A ground-state mean from energy bounds: the Ising model in a tilted field on an open chain of three sites

Each site has a spin ½ with Pauli matrices X, Y, Z, and a string is a product of these. Enclose ⟨O⟩ in any ground state, for
  (a) H = −Z₁Z₂ − Z₂Z₃ − 4X₁ − 5X₂ − 4X₃ − 2Z₁ − 2Z₂ − 2Z₃
    O = Z₁Z₂ + Z₂Z₃
  (b) H = −Z₁Z₂ − Z₂Z₃ − X₁ − 4X₂ − X₃ − Z₁ − Z₂ − 2Z₃
    O = Z₁Z₂ + Z₂Z₃
  (c) H = −Z₁Z₂ − Z₂Z₃ − 2X₁ − X₂ − 2X₃ − 2Z₁ − Z₂ − 2Z₃
    O = Z₁Z₂ + Z₂Z₃

Bounds are rounded outwards (lower ones down, upper ones up). Percentages come from the rounded numbers as printed.

(a) For an upper bound, take these blocks side by side (unnormalized, with Z = 1 on ↑):
  6|↑↑⟩ + 3|↑↓⟩ + 3|↓↑⟩ + 2|↓↓⟩ on sites 1 and 2, with ⟨X₁⟩ = ⟨X₂⟩ = 24/29, ⟨Z₁⟩ = ⟨Z₂⟩ = 16/29, ⟨Z₁Z₂⟩ = 11/29
  2|↑⟩ + |↓⟩ on site 3, with ⟨X₃⟩ = 4/5, ⟨Z₃⟩ = 3/5
A term's mean is the product of its parts' means in the blocks. This gives ⟨H⟩ = −11/29 − (16/29)·(3/5) − 4·(24/29) − 5·(24/29) − 4·(4/5) − 2·(16/29) − 2·(16/29) − 2·(3/5) = −2141/145 ≤ −14.7655.

If K = H + λO has ⟨K⟩ ≥ L in every state, then in a ground state λ⟨O⟩ is at least L minus the trial energy.

For λ = 1, K = −4X₁ − 5X₂ − 4X₃ − 2Z₁ − 2Z₂ − 2Z₃. On any set of mutually anticommuting strings P, Σ⟨P⟩² ≤ 1, because the operator Σ⟨P⟩P has the mean Σ⟨P⟩² and squares to that same number. These inequalities can be added with weights. The weighted sets
  4 × {X₁, Z₁}
  5 × {X₂, Z₂}
  4 × {X₃, Z₃}
add up to 4⟨X₁⟩² + 5⟨X₂⟩² + 4⟨X₃⟩² + 4⟨Z₁⟩² + 5⟨Z₂⟩² + 4⟨Z₃⟩² ≤ 13. By Cauchy–Schwarz, with each squared coupling divided by its coefficient in that sum,
  ⟨K⟩² ≤ 13·(16/4 + 25/5 + 16/4 + 4/4 + 4/5 + 4/4) = 1027/5,
so ⟨O⟩ ≥ (−√(1027/5) + 14.7655) ≥ 0.433.

For λ = −3, K = −4Z₁Z₂ − 4Z₂Z₃ − 4X₁ − 5X₂ − 4X₃ − 2Z₁ − 2Z₂ − 2Z₃. The weighted sets
  1 × {X₁, Z₁}
  1 × {X₂, Z₂}
  1 × {Z₁Z₂, X₁}
  1 × {Z₁Z₂, X₂}
  1 × {X₃, Z₃}
  1 × {Z₂Z₃, X₂}
  1 × {Z₂Z₃, X₃}
add up to 2⟨Z₁Z₂⟩² + 2⟨Z₂Z₃⟩² + 2⟨X₁⟩² + 3⟨X₂⟩² + 2⟨X₃⟩² + ⟨Z₁⟩² + ⟨Z₂⟩² + ⟨Z₃⟩² ≤ 7. By Cauchy–Schwarz,
  ⟨K⟩² ≤ 7·(16/2 + 16/2 + 16/2 + 25/3 + 16/2 + 4 + 4 + 4) = 1099/3,
so ⟨O⟩ ≤ (√(1099/3) − 14.7655)/3 ≤ 1.459.

Hence 0.433 ≤ ⟨O⟩ ≤ 1.459, which is 26% of [−2, 2]. Numerically (uncertified) ⟨O⟩ ≈ 0.644.

(b) For an upper bound, take these blocks side by side:
  3|↑⟩ + |↓⟩ on site 1, with ⟨X₁⟩ = 3/5, ⟨Z₁⟩ = 4/5
  2|↑⟩ + |↓⟩ on site 2, with ⟨X₂⟩ = 4/5, ⟨Z₂⟩ = 3/5
  5|↑⟩ + |↓⟩ on site 3, with ⟨X₃⟩ = 5/13, ⟨Z₃⟩ = 12/13
This gives ⟨H⟩ = −(4/5)·(3/5) − (3/5)·(12/13) − 3/5 − 4·(4/5) − 5/13 − 4/5 − 3/5 − 2·(12/13) = −2751/325 ≤ −8.4646.

For λ = 1, K = −X₁ − 4X₂ − X₃ − Z₁ − Z₂ − 2Z₃. The weighted sets
  2 × {X₁, Z₁}
  6 × {X₂, Z₂}
  3 × {X₃, Z₃}
add up to 2⟨X₁⟩² + 6⟨X₂⟩² + 3⟨X₃⟩² + 2⟨Z₁⟩² + 6⟨Z₂⟩² + 3⟨Z₃⟩² ≤ 11. By Cauchy–Schwarz,
  ⟨K⟩² ≤ 11·(1/2 + 16/6 + 1/3 + 1/2 + 1/6 + 4/3) = 121/2,
so ⟨O⟩ ≥ (−√(121/2) + 8.4646) ≥ 0.686.

For λ = −1, K = −2Z₁Z₂ − 2Z₂Z₃ − X₁ − 4X₂ − X₃ − Z₁ − Z₂ − 2Z₃. The weighted sets
  3 × {X₁, Z₁}
  3 × {X₂, Z₂}
  1 × {Z₁Z₂, X₁}
  5 × {Z₁Z₂, X₂}
  5 × {X₃, Z₃}
  6 × {Z₂Z₃, X₂}
add up to 6⟨Z₁Z₂⟩² + 6⟨Z₂Z₃⟩² + 4⟨X₁⟩² + 14⟨X₂⟩² + 5⟨X₃⟩² + 3⟨Z₁⟩² + 3⟨Z₂⟩² + 5⟨Z₃⟩² ≤ 23. By Cauchy–Schwarz,
  ⟨K⟩² ≤ 23·(4/6 + 4/6 + 1/4 + 16/14 + 1/5 + 1/3 + 1/3 + 4/5) = 2829/28,
so ⟨O⟩ ≤ (√(2829/28) − 8.4646) ≤ 1.588.

Hence 0.686 ≤ ⟨O⟩ ≤ 1.588, which is 23% of [−2, 2]. Numerically ⟨O⟩ ≈ 1.034.

(c) For an upper bound, take these blocks side by side:
  3|↑⟩ + |↓⟩ on site 1, with ⟨X₁⟩ = 3/5, ⟨Z₁⟩ = 4/5
  5|↑⟩ + |↓⟩ on site 2, with ⟨X₂⟩ = 5/13, ⟨Z₂⟩ = 12/13
  3|↑⟩ + |↓⟩ on site 3, with ⟨X₃⟩ = 3/5, ⟨Z₃⟩ = 4/5
This gives ⟨H⟩ = −(4/5)·(12/13) − (12/13)·(4/5) − 2·(3/5) − 5/13 − 2·(3/5) − 2·(4/5) − 12/13 − 2·(4/5) = −109/13 ≤ −8.3846.

For λ = 1, K = −2X₁ − X₂ − 2X₃ − 2Z₁ − Z₂ − 2Z₃. The weighted sets
  2 × {X₁, Z₁}
  1 × {X₂, Z₂}
  2 × {X₃, Z₃}
add up to 2⟨X₁⟩² + ⟨X₂⟩² + 2⟨X₃⟩² + 2⟨Z₁⟩² + ⟨Z₂⟩² + 2⟨Z₃⟩² ≤ 5. By Cauchy–Schwarz,
  ⟨K⟩² ≤ 5·(4/2 + 1 + 4/2 + 4/2 + 1 + 4/2) = 50,
so ⟨O⟩ ≥ (−√50 + 8.3846) ≥ 1.313.

For λ = −3, K = −4Z₁Z₂ − 4Z₂Z₃ − 2X₁ − X₂ − 2X₃ − 2Z₁ − Z₂ − 2Z₃. The weighted sets
  2 × {X₁, Z₁}
  1 × {X₂, Z₂}
  3 × {Z₁Z₂, X₁}
  1 × {Z₁Z₂, X₂}
  2 × {X₃, Z₃}
  1 × {Z₂Z₃, X₂}
  3 × {Z₂Z₃, X₃}
add up to 4⟨Z₁Z₂⟩² + 4⟨Z₂Z₃⟩² + 5⟨X₁⟩² + 3⟨X₂⟩² + 5⟨X₃⟩² + 2⟨Z₁⟩² + ⟨Z₂⟩² + 2⟨Z₃⟩² ≤ 13. By Cauchy–Schwarz,
  ⟨K⟩² ≤ 13·(16/4 + 16/4 + 4/5 + 1/3 + 4/5 + 4/2 + 1 + 4/2) = 2912/15,
so ⟨O⟩ ≤ (√(2912/15) − 8.3846)/3 ≤ 1.850.

Hence 1.313 ≤ ⟨O⟩ ≤ 1.850, which is 13% of [−2, 2]. Numerically ⟨O⟩ ≈ 1.549.